Young-diagram inequalities for an SU(4) strip with one site, two triangles and one square per cell

For each n ∈ ℤ, the site aₙ has four states (colours), P swaps two sites, and

H = Σₙ [2 P(aₙ, aₙ₊₁) + P(aₙ, aₙ₊₃) + P(aₙ, aₙ₊₄)].

Bound the ground-state energy per site, e, in exact rationals.

Bounds are rounded outwards (lower ones down, upper ones up), but values after ≈ are rounded to the nearest. The gap and percentages come from the printed bounds.

Averaged over n, let x = ⟨P(aₙ, aₙ₊₁)⟩, y = ⟨P(aₙ, aₙ₊₃)⟩ and z = ⟨P(aₙ, aₙ₊₄)⟩, so that e = 2x + y + z. A block here is two groups of sites, with one coupling inside each and one between them. The sum P(A) of all swaps in a group equals Σ(column − row) over the boxes of its Young diagram, which has at most four rows and is written by row lengths. The swaps across are P(A; B) = P(A ∪ B) − P(A) − P(B), and α⊗β → γ gives the diagrams of A, B and A ∪ B. A block's lowest level is a linear inequality on the means, and a linear program combines these.

Single bonds give x ≥ −1, y ≥ −1 and z ≥ −1, so e ≥ −2 − 1 − 1 = −4. Such blocks of three or four gain nothing in x, y and z alone.

Blocks of five sites:
- P(a₁, a₃, a₅; a₂, a₄) is least for [21]⊗[11] → [2111], at −5 − 0 + 1 = −4, so 2x + y ≥ −2 (the last optimum had −3).
- P(a₁, a₂, a₄, a₉; a₅) is least for [211]⊗[1] → [2111], at −5 + 2 = −3, so x + y + 2z ≥ −3 (was −4).
- P(a₁, a₄, a₆, a₉; a₅) is least for [211]⊗[1] → [2111], at −5 + 2 = −3, so x + z ≥ −3/2 (was −2).
Then e = (2/3)(2x + y) + (1/3)(x + y + 2z) + (1/3)(x + z) ≥ −4/3 − 1 − 1/2 = −17/6 ≈ −2.8333. An optimal point is x = −2/3, y = −2/3, z = −5/6.

Blocks of six sites:
- P(a₁, a₂, a₄, a₆, a₉; a₅) is least for [221]⊗[1] → [2211], at −5 + 2 = −3, tied with [311]⊗[1] → [3111], so 2x + y + 2z ≥ −3 (was −11/3).
Then e = (1/2)(2x + y) + (1/2)(2x + y + 2z) ≥ −1 − 3/2 = −5/2 = −2.5. An optimal point is x = −3/4, y = −1/2, z = −1/2.

Bring in the uncoupled p = ⟨P(aₙ, aₙ₊₂)⟩, which must cancel in the end:
- P(a₁, a₃, a₅, a₆; a₂, a₄) is least for [211]⊗[2] → [2211], at −5 + 2 − 1 = −4, tied with [22]⊗[11] → [2211], [22]⊗[2] → [222] and [31]⊗[11] → [3111], so 4x + 2y + z + p ≥ −4.
- 2P(a₁, a₃, a₅; a₂, a₄) − P(a₂, a₄) is least for [111]⊗[2] → [2111], at 2(−5 + 3 − 1) − 1 = −7, tied with [21]⊗[11] → [2111] and [21]⊗[2] → [221], so 8x + 4y − p ≥ −7.
Then e = (5/11)(2x + y + 2z) + (1/11)(4x + 2y + z + p) + (1/11)(8x + 4y − p) ≥ −15/11 − 4/11 − 7/11 = −26/11 ≈ −2.3636. An optimal point is x = −19/33, y = −19/33, z = −7/11, p = 1/11.

All two-group blocks of up to six among nine consecutive sites, with 8 unknowns, stay at −26/11. The uncoupled p was picked with hindsight, by trying subsets of the means in this program's certificate.

From above, take products of antisymmetrized blocks. A swap is −1 inside one, and between blocks its mean is the chance of equal colours. Periods of 1, 2, 3 and 4 sites were searched.
- Single sites, repeated every two sites: give colour 1 to a₁ and colour 2 to a₂. Then x = 0, y = 0 and z = 1, so e ≤ 1.
- Pairs, repeated every four sites: antisymmetrize a₁a₂ in colours {1, 2} and a₃a₄ in colours {3, 4}. Then x = (−2×1 + 2×0)/4 = −1/2, y = (2×0 + 2×1/2)/4 = 1/4 and z = 1/2, so e ≤ −1/4 = −0.25.
- Up to four sites, repeated every four sites: antisymmetrize a₁a₂a₃a₄ in a singlet. Then x = (−3×1 + 1/4)/4 = −11/16, y = (−1 + 3×1/4)/4 = −1/16 and z = 1/4, so e ≤ −19/16 = −1.1875.

Numerically, weighted clusters of 8 sites certify e ≥ −2.513 (7 s), and a matrix-product state of bond dimension 32 certifies e ≤ −1.518 (7 s). The gap between the rational bounds −26/11 and −19/16 is 1.18, about 47% of the best upper bound's depth below the infinite-temperature energy of 1.

The matrix-product state has x = −0.601, y = −0.235, z = −0.082 and p = 0.080 (uncertified).

With coupling J on the y and z bonds, e = 2x + Jy + Jz. Keep to coupled pairs. Other blocks then matter too:
- P(a₁, a₂, a₄, a₆, a₈; a₅) is least for [221]⊗[1] → [2211], at −5 + 2 = −3, tied with [311]⊗[1] → [3111], so 2x + 2y + z ≥ −3.
- P(a₁, a₂, a₄, a₈, a₉; a₅) is least for [221]⊗[1] → [2211], at −5 + 2 = −3, tied with [311]⊗[1] → [3111], so x + 2y + 2z ≥ −3.
- 2P(a₁, a₂; a₅) − P(a₁, a₂) is least for [11]⊗[1] → [111], at 2(−3 + 1) − (−1) = −3, tied with [2]⊗[1] → [21], so −x + 2y + 2z ≥ −3.

J | optimal x, y, z | e ≥
0 to 1 | −1, 0, −1/2 | −2 − (1/2)J
1 to 3/2 | −3/4, −1/2, −1/2 | −3/2 − J
3/2 to 4 | −3/5, −3/5, −3/5 | −6/5 − (6/5)J
4 to 8 | 0, −1, −1/2 | −(3/2)J